Four pairs in 12 random-matrix levels, with repulsive pairing

A grain has 12 twofold levels at ε₁, …, ε₁₂ = 0, 0.7, 2.4, 2.8, 3.3, 4.5, 5, 6.7, 8.3, 9.8, 10, 11. With b_i† creating a pair in level i and n_i = b_i†b_i = 0 or 1, H = Σ 2ε_i n_i − Σ G_ij b_i†b_j, where G_ij = −0.5 for all i and j. Bound the lowest energy E of 8 electrons that are all paired (495 states).

After allowing for any numerical error, bounds are rounded outwards (lower ones down, upper ones up). Gaps come from the printed numbers.

The best single filling of four levels gives E ≤ 11.8 + 2 = 13.8. Second-order perturbation theory lowers that by 0.5²/1 + 0.5²/1.8 + 0.5²/3.4 + 0.5²/4.2 + … (32 terms) ≈ 1.178, to 12.622, which the bounds below show to be under E. ⟨H⟩ is linear in the positive matrix P_ij = ⟨b_i†b_j⟩ of trace 4, and a single pair's energies are ≥ 0.25, 1.75, 5.01, 5.91, …, so E ≥ 4·0.25 = 1.00. Yang's cap of 4·9/12 = 3 on P's eigenvalues gives E ≥ 3·0.25 + 1·1.75 ≥ 2.50.

Projected BCS gives E ≤ 13.1975 and diagonalization gives E ≤ 13.1544, a gain of 0.6456 on the single filling, and gaps are shares of that. Minimizing ⟨H⟩ under more and more conditions that every state obeys (⪰ 0 marks a Gram matrix) gives lower bounds:
(1) P ⪰ 0, ⟨n_i⟩ ≤ 1 and Σ⟨n_i⟩ = 4 (78 moments, 30 ms): E ≥ 11.7999, gap 210%. This optimum has |P(1,2)| = 0.47, above √((1 − ⟨n₁⟩)(1 − ⟨n₂⟩)) = √((1 − 1.00)(1 − 1.00)), which (2) forbids.
(2) Holes, ⟨b_i b_j†⟩ ⪰ 0 (78 moments, 30 ms): E ≥ 13.1479, gap 1.0%.
(3) Positive density matrices for all 66 sets of two levels (144 moments, 0.2 s): E ≥ 13.1479, no gain to these digits.
(4) ⟨n_i n_j⟩ ⪰ 0 and Σ_j ⟨n_i n_j⟩ = 4⟨n_i⟩ (144 moments, 0.2 s): E ≥ 13.1479, no gain to these digits. This optimum violates (5), with the eigenvalue −0.0037 at k = 4.
(5) The 24 matrices ⟨m b_i†b_j + (1 − m) b_j b_i†⟩ ⪰ 0, with m = n_k or 1 − n_k and i, j ≠ k (144 moments, 0.3 s): E ≥ 13.1491, gap 0.82%.
(6) Both halves of (5) separately, with Σ_(k≠i,j) ⟨n_k b_i†b_j⟩ = 3 P_ij for i ≠ j (804 moments, 0.8 s): E ≥ 13.1513, gap 0.48%.
At (5), dropping (2) gives 13.1370, (3) gives 13.1479 and (4) gives 13.1491.

Some of the moments at some of these optima (uncertified), beside the trial states':
optimum | (1) | (2) | (4) | (6) | projected BCS | diagonalization
⟨n₁⟩ | 1.00 | 0.99 | 0.99 | 0.99 | 0.99 | 0.99
⟨n₂⟩ | 1.00 | 0.99 | 0.99 | 0.99 | 0.99 | 0.99
⟨n₃⟩ | 1.00 | 0.97 | 0.97 | 0.97 | 0.98 | 0.97
⟨n₄⟩ | 1.00 | 0.94 | 0.94 | 0.94 | 0.97 | 0.94
⟨n₅⟩ | 0.00 | 0.07 | 0.07 | 0.07 | 0.03 | 0.07
⟨n₆⟩ | 0.00 | 0.01 | 0.01 | 0.01 | 0.01 | 0.01
⟨n₇⟩ | 0.00 | 0.01 | 0.01 | 0.01 | 0.01 | 0.01
⟨n₈⟩ | 0.00 | 0.004 | 0.004 | 0.004 | 0.004 | 0.004
⟨n₁₂⟩ | 0.00 | 0.001 | 0.001 | 0.001 | 0.001 | 0.001
P(4,1) | −0.39 | 0.02 | 0.02 | 0.01 | 0.01 | 0.01
P(4,3) | −0.47 | 0.04 | 0.04 | 0.04 | 0.02 | 0.04
P(4,5) | 0.00 | −0.23 | −0.23 | −0.22 | −0.12 | −0.22
P(4,6) | 0.00 | −0.08 | −0.08 | −0.07 | −0.07 | −0.07
P(4,12) | 0.00 | −0.02 | −0.02 | −0.02 | −0.02 | −0.02
P's top eigenvalue | 1.71 | 1.11 | 1.11 | 1.11 | 1.09 | 1.11

So E is 13.1513 to 13.1544, with the lower bound from step (6), whose own certificate isn't printed. Other sectors are bounded by separate runs of step (6) and of the trial states. With levels 4 and 5 blocked by single electrons (energy 2.8 + 3.3) and three pairs in the rest, the total is 13.4573 to 13.4582. Breaking that pair changes the energy by 0.3029 to 0.3069, against 0.5 without interaction. With levels 3 and 5 blocked by single electrons (energy 2.4 + 3.3) and three pairs in the rest, the total is 13.8433 to 13.8442. Breaking that pair changes the energy by 0.6889 to 0.6929, against 0.9 without interaction.